²⁰Ne in the d5/2–s1/2–d3/2 shell model with a Gaussian force, spin 0

²⁰Ne is modelled as two protons and two neutrons outside an inert ¹⁶O core, in the finite basis of the orbits 0d5/2, 1s1/2 and 0d3/2 at ε = 0, 0.9 and 5.1 MeV. They interact only through the force v exp(−r₁₂²/b²), for oscillator orbitals of length b, with v = −36, −24, 12 and 60 MeV in triplet-even, singlet-even, triplet-odd and singlet-odd states. Bound E, the lowest of the 46 levels with spin I = 0.

Bounds are rounded outwards (lower ones down, upper ones up). Gaps come from the printed numbers.

Diagonal elements of the interaction V, in MeV:
d5/2–d5/2, J = 0…5: −1.64, 0.65, −0.30, −0.67, −0.03, −2.82
d5/2–s1/2, J = 2, 3: 0.56, −2.78 (T = 0) and −0.89, 0.56 (T = 1)
d5/2–d3/2, J = 1…4: −3.46, −2.22, −0.22, −2.82 (T = 0) and 0.86, 0.18, 0.43, −1.42 (T = 1)
s1/2–s1/2, J = 0, 1: −1.95, −2.93
s1/2–d3/2, J = 1, 2: −2.78, −0.56 (T = 0) and 0.56, −0.41 (T = 1)
d3/2–d3/2, J = 0…3: −0.81, −0.10, −0.09, −2.02
Between J = 0 pairs in d5/2, s1/2, d3/2, V ≈ [−1.64, −0.64, −2.04; −0.64, −1.95, −0.52; −2.04, −0.52, −0.81].

Average over all determinants of protons (d5/2)², neutrons (d5/2)². Pair counts times means of the unrounded V, isospin 0 then 1, are (7/3)·(−1.608) + (11/3)·(−0.229) for d5/2–d5/2. With Σε = 0, this centroid, taken without regard to spin, is −4.59.

H is the sum over 6 pairs of V + (ε₁ + ε₂)/3, whose lowest eigenvalues, with their (J, T), are at least −4.432 (1, 0), −3.415 (3, 0), −2.879 (0, 1) and −2.823 (5, 0). So E ≥ 6·(−4.432) ≥ −26.60. By Yang's bound one pair state holds at most 4·22/(2·24) = 11/6 pairs, so filling the multiplets gives E ≥ (11/2)·(−4.432) + (1/2)·(−3.415) ≥ −26.09.

Minimizing ⟨H⟩ over two-body density matrices that obey necessary conditions gives a lower bound. Coupled to good angular momentum, the matrix has 63 entries, with ⟨I²⟩ = 0. D, Q and G require ⟨O†O⟩ ≥ 0 for O = aa, a†a† and a†a, and T1 and T2 require ⟨O†O + OO†⟩ ≥ 0 for a†a†a† and a†a†a, in blocks labelled by the rank and isospin of O. Where a row's optimum clearly violates a block not yet imposed, one is named.
conditions | blocks, largest size | E ≥ | gap | violated eigenvalue | time
D | 10, 5 | −24.58 | 71% | G(0, 1): −0.56 | 20 ms
DQ | 20, 5 | −24.58 | 71% | G(0, 1): −0.56 | 30 ms
DG | 22, 8 | −17.00 | 6.3% | T2(5/2, 1/2): −0.040 | 0.1 s
DQG | 32, 8 | −17.00 | 6.3% | T2(5/2, 1/2): −0.040 | 0.1 s
+T1 | 45, 22 | −17.00 | 6.3% | T2(5/2, 1/2): −0.040 | 0.3 s
+T2 | 60, 66 | −16.44 | 1.5% | – | 1 s
From above, diagonalization (640 states, 20 ms) gives −16.27. So −16.44 ≤ E ≤ −16.27 MeV, with the lower bound from the +T2 row, whose own certificate isn't printed. Gaps to that upper bound are shares of 11.68 MeV, the trial state's gain below the centroid.

In the trial state, the DQG certificate's squares make up its gap of 0.73 MeV (G 60%, D 40%). Of its 12 G blocks, these matter most. Listed, from unrounded values, are the lowest eigenvalue at the DQ optimum, the MeV lost if the block is dropped, its squares' value in the trial state, and the main transitions in its leading square (where that is well determined).
block | eigenvalue | loss | value | transitions
(1, 0) | −0.11 | 0.26 | 0.02 | –
(2, 0) | −0.31 | 0.26 | 0.32 | 64% d3/2→s1/2, 17% s1/2→d5/2, 11% d5/2→s1/2
(0, 1) | −0.56 | 0.064 | 0.01 | 47% d5/2→d5/2, 34% d3/2→d3/2, 19% s1/2→s1/2
(1, 1) | −0.01 | 0.010 | 0.01 | 51% d3/2→d5/2, 19% d5/2→d5/2, 14% s1/2→s1/2
(3, 0) | −0.17 | 0.0051 | 0.07 | 58% d3/2→d5/2, 20% d3/2→d3/2, 15% d5/2→d5/2

The orbits' occupations (uncertified), and the number of pairs in the fullest J = 0 isotriplet:
optimum | d5/2 | s1/2 | d3/2 | pairs
DQ | 2.14 | 1.12 | 0.74 | <0.001
DQG | 2.18 | 1.24 | 0.58 | 0.82
+T1 | 2.18 | 1.24 | 0.58 | 0.82
+T2 | 2.26 | 1.26 | 0.48 | 1.18
diagonalization | 2.20 | 1.33 | 0.47 | 1.19

The lowest level of each of these spins, with the same H, has these two lower bounds and upper bound:
I | DQG | +T2 | E ≤
0 | −17.00 | −16.44 | −16.27
2 | −16.69 | −16.10 | −15.30
4 | −15.53 | −14.84 | −13.51
6 | −13.49 | −12.43 | −10.73
8 | −9.96 | −8.56 | −8.54
Above the I = 0 level, I = 2 lies at 0.17 to 1.14, I = 4 lies at 1.43 to 2.93 and I = 6 lies at 3.84 to 5.71 MeV, and I = 8 lies above it too.